Rydberg blockade on a 13-site fragment of the face-centred cubic lattice, at detuning Δ = 1.5

Among 13 atoms, the blockaded pairs are 1–2, 1–5, 1–7, 2–5, 2–7, 2–8, 2–9, 3–6, 3–8, 4–9, 4–10, 5–7, 5–8, 5–11, 6–8, 7–9, 7–11, 8–9, 8–11, 9–10, 9–11, 11–12, 11–13, 12–13. No such pair may be doubly excited. In units of half the Rabi frequency, H = −Σ σˣᵢ − Δk on the allowed configurations, where k counts excited atoms and Δ = 1.5. Bound the lowest energy E₀.

Bounds, including those on Hψ/ψ, ⟨k⟩ and the cliques' levels, are rounded outwards (lower ones down, upper ones up). Widths come from the printed bounds.

Keeping the blockade only inside the cliques {1,2,5,7}, {3,6,8}, {4,9,10}, {11,12,13} enlarges the space, which can only lower the energy. Each clique is then a superatom whose drive grows as √size, with lowest level −(1.5 + √(2.25 + 4×4))/2 > −2.887 and −(1.5 + √(2.25 + 4×3))/2 > −2.638, so E₀ ≥ −2.887 − 3×2.638 = −10.801.

Off-diagonal elements are ≤ 0, so E₀ ≥ min Hψ/ψ for any ψ > 0 (Barta). The N(k) configurations with k excitations leave at most F(k) atoms free to be excited. Take ψ = 0.85ᵏ. Then Hψ/ψ (last column) is lowest for an excited set that leaves the most free:
k | N | such a set | its free atoms | F | −k/0.85 − 1.5k − 0.85F ≥
0 | 1 | {} | {1…13} | 13 | −11.05
1 | 13 | {3} | {1,2,4,5,7,9…13} | 10 | −11.18
2 | 54 | {3,4} | {1,2,5,7,11,12,13} | 7 | −11.31
3 | 92 | {3,4,12} | {1,2,5,7} | 4 | −11.43
4 | 56 | {1,3,4,11} | {} | 0 | −10.71
So this ψ gives E₀ ≥ −11.43. From above, ψ = 0.95ᵏ weights the rows by N×0.9025ᵏ ≈ 1, 11.7, 44.0, 67.6, 37.2. The unrounded weights give ⟨k⟩ ≥ 2.7938, so E₀ ≤ −(1.5 + 2/0.95)⟨k⟩ ≤ −10.07.

Now let ψ be any function of k. Barta gives E₀ ≥ −11.19 if every ratio r(k) = ψ(k+1)/ψ(k) has F(k)r(k) ≤ 11.19 − 1.5k − k/r(k−1). Rounding each down:
  r(0) = 11.19/13 → 0.86
  r(1) = (11.19 − 1.5 − 1/0.86)/10 → 0.852
  r(2) = (11.19 − 3 − 2/0.852)/7 → 0.834
  r(3) = (11.19 − 4.5 − 3/0.834)/4 → 0.773
and finally 11.19 − 6 − 4/0.773 ≈ 0.015 ≥ 0. This is a tridiagonal eigenproblem with squared off-diagonals (k+1)F(k) = 13, 20, 21, 16. Rayleigh's upper bound replaces F(k) by its mean (k+1)N(k+1)/N(k), giving 13, 2²×54/13 ≈ 16.6, 3²×92/54 ≈ 15.3, 4²×56/92 ≈ 9.74.

Or each excited atom brings its own factor:
atoms | neighbours | factor | true occupation ≈
3, 4, 6, 10, 12, 13 | 3: {6,8} | 0.88 | 0.32
1 | 1: {2,5,7} | 0.73 | 0.27
2, 5, 7 | 2: {1,5,7,8,9} | 0.73 | 0.13
8, 9, 11 | 8: {2,3,5,6,9,11} | 0.86 | 0.06
Of the 216 configurations, none is worse than the first of these three:
  {3,4,12} excited, {1,2,5,7} free: −4.5 − 3/0.88 − 4×0.73 ≥ −10.830
  {3,4} excited, {1,2,5,7,11,12,13} free: −3 − 2/0.88 − 4×0.73 − 0.86 − 2×0.88 ≥ −10.813
  {2,3,4,11} excited, none free: −6 − 1/0.73 − 2/0.88 − 1/0.86 ≥ −10.806
So E₀ ≥ −10.830, against −11.43 with one factor.

Barta's and Rayleigh's bounds, each optimized separately, with parameters counted after symmetry and widths relative to the 4.2822 that driving provably gains below −6:
  ψ(k), from the two tridiagonal eigenvalues (4 parameters): [−11.1841, −10.0803], 26%
  a factor per excited atom (4 parameters): [−10.7981, −10.2584], 13%
  × a function of k (7 parameters): [−10.6369, −10.2595], 8.8%
  × a factor per free atom (9 parameters): [−10.3785, −10.2814], 2.3%
  × second-neighbour pair factors (12 parameters): [−10.3468, −10.2817], 1.5%
  eigenvector (all 216 configurations): [−10.2823, −10.2822]

Eigenvectors also give E₀ ≥ −9.601 at Δ = 1.25 and −10.9941 at 1.75. By concavity in Δ, the ground state's ⟨k⟩ lies between 4(10.2822 − 9.601) = 2.7248 and 4(10.9941 − 10.2822) = 2.8476.